Ising network of five spins with a mode that stretches one bond and shortens another

With Pauli matrices X, Y, Z, and no cut-off on the quanta, whose energy is the unit,
H = h + a†a + gV(a + a†), g = 0.8,
h = 0.25(X₁ + X₂ + X₃ + X₄ + X₅) − 0.5(Z₁Z₂ + Z₁Z₄ + Z₂Z₃ + Z₂Z₅ + Z₃Z₄ + Z₃Z₅ + Z₄Z₅),
V = Z₁Z₄ − Z₃Z₅.
Enclose the lowest energy E.

Bounds are rounded outwards (lower ones down, upper ones up). Gaps come from the printed numbers.

h has the lowest level −3.616. With |A|² = A†A, dropping |a + gV|² leaves h − 0.64V² ≥ −4.280, where
V² = 2 − 2Z₁Z₃Z₄Z₅.
The bound ignores the commutators
C = [h, V] = −0.5i(Y₁Z₄ + Z₁Y₄ − Y₃Z₅ − Z₃Y₅),
D = [V, C] = −X₁ − X₃ − X₄ − X₅,
C†C = 1 + 0.5(X₁X₄ + X₃X₅) − 0.5(Y₁Y₃Z₄Z₅ + Y₁Z₃Z₄Y₅ + Z₁Y₃Y₄Z₅ + Z₁Z₃Y₄Y₅).

Eigenstates have ⟨[H, Va]⟩ = ⟨(C − V)a − gV²⟩ = 0. Adding cg times this and its adjoint turns the square into |a + g(1 − c)V − gcC|², and leaves h − g²[(1 + c²)V² − c(1 − c)D + c²C†C]. Its lowest level, a lower bound on E for any c, is at least −4.258 at c = 0.03, −4.248 at 0.05, −4.240 at 0.1, −4.256 at 0.15 and −4.295 at 0.2 (near the best of eleven values tried, 20 ms in all). For c = 0.1 the operator is
h − 0.6464V² + 0.0576D − 0.0064C†C = −1.2992 + 0.1924(X₁ + X₃ + X₄ + X₅) + 0.25X₂ − 0.5(Z₁Z₂ + Z₁Z₄ + Z₂Z₃ + Z₂Z₅ + Z₃Z₄ + Z₃Z₅ + Z₄Z₅) − 0.0032(X₁X₄ + X₃X₅) + 0.0032(Y₁Y₃Z₄Z₅ + Y₁Z₃Z₄Y₅ + Z₁Y₃Y₄Z₅ + Z₁Z₃Y₄Y₅) + 1.2928Z₁Z₃Z₄Z₅.

The adiabatic bound works with the coordinate q = (a + a†)/2 instead. The zero-point energy of an oscillator of frequency κ gives a†a ≥ (1 − κ²)q² − (1 − κ)/2, and what is left can be minimized at each q. The lowest level of h + 1.6qV is concave in q, so it lies above its chords, and its slope is at most 3.2 in size. At q = −2, −1.75, …, 2 it is at least −7.036, −6.251, −5.475, −4.723, −4.065, −3.727, −3.642, −3.618, −3.616, −3.635, −3.717, −4.125, −4.847, −5.622, −6.41, −7.202, −7.996. With κ = 0.1 the worst piece is −1.658 − 3.168q + 0.99q² − 0.45, at q ≈ 1.600, so E ≥ −4.643. A finer and wider grid gives −4.642 at κ = 0.1, and a coherent state at q = 1.5625 gives E ≤ −4.165.

Ritz gives −3.653 with 1 quantum, −3.701 with 2, −3.985 with 4 and −4.1719 with 8. From below, E ≥ x if every 32×32 pivot Fₙ = h + n − x − (n + 1)g²VFₙ₊₁⁻¹V is positive, where a completed square shows Fₙ ≥ n/2 for large n. With that and Ritz at 22 quanta, E is in [−4.1771251, −4.1771250] (90 ms). Relative to the shift from h's level (≈ 0.561) the gaps are 18% (square), 11% (commutator) and 83% (adiabatic).

uncertified means | h | V² | D | C†C
lowest level at c = 0 | −2.16 | 3.32 | 1.38 | 0.94
at c = 0.1 | −1.96 | 3.60 | 0.99 | 0.97
Ritz state, with ⟨a†a⟩ ≈ 2.4 | −1.72 | 3.88 | 0.49 | 1.07

As g varies, with the lower bounds on the left:
g | square | commutator (c) | adiabatic (κ) | E | coherent state
0.2 | −3.623 | −3.619 (0.2) | −3.642 (0.95) | [−3.618, −3.617] | −3.615
0.4 | −3.647 | −3.631 (0.2) | −3.707 (0.82) | [−3.624, −3.623] | −3.615
0.6 | −3.733 | −3.675 (0.2) | −3.867 (0.5) | [−3.643, −3.642] | −3.615
0.8 | −4.280 | −4.240 (0.1) | −4.642 (0.1) | [−4.178, −4.177] | −4.165
1.2 | −7.362 | −7.355 (0.03) | −7.829 (0.05) | [−7.341, −7.340] | −7.339
1.6 | −11.823 | −11.819 (0.02) | −12.311 (0) | [−11.811, −11.810] | −11.808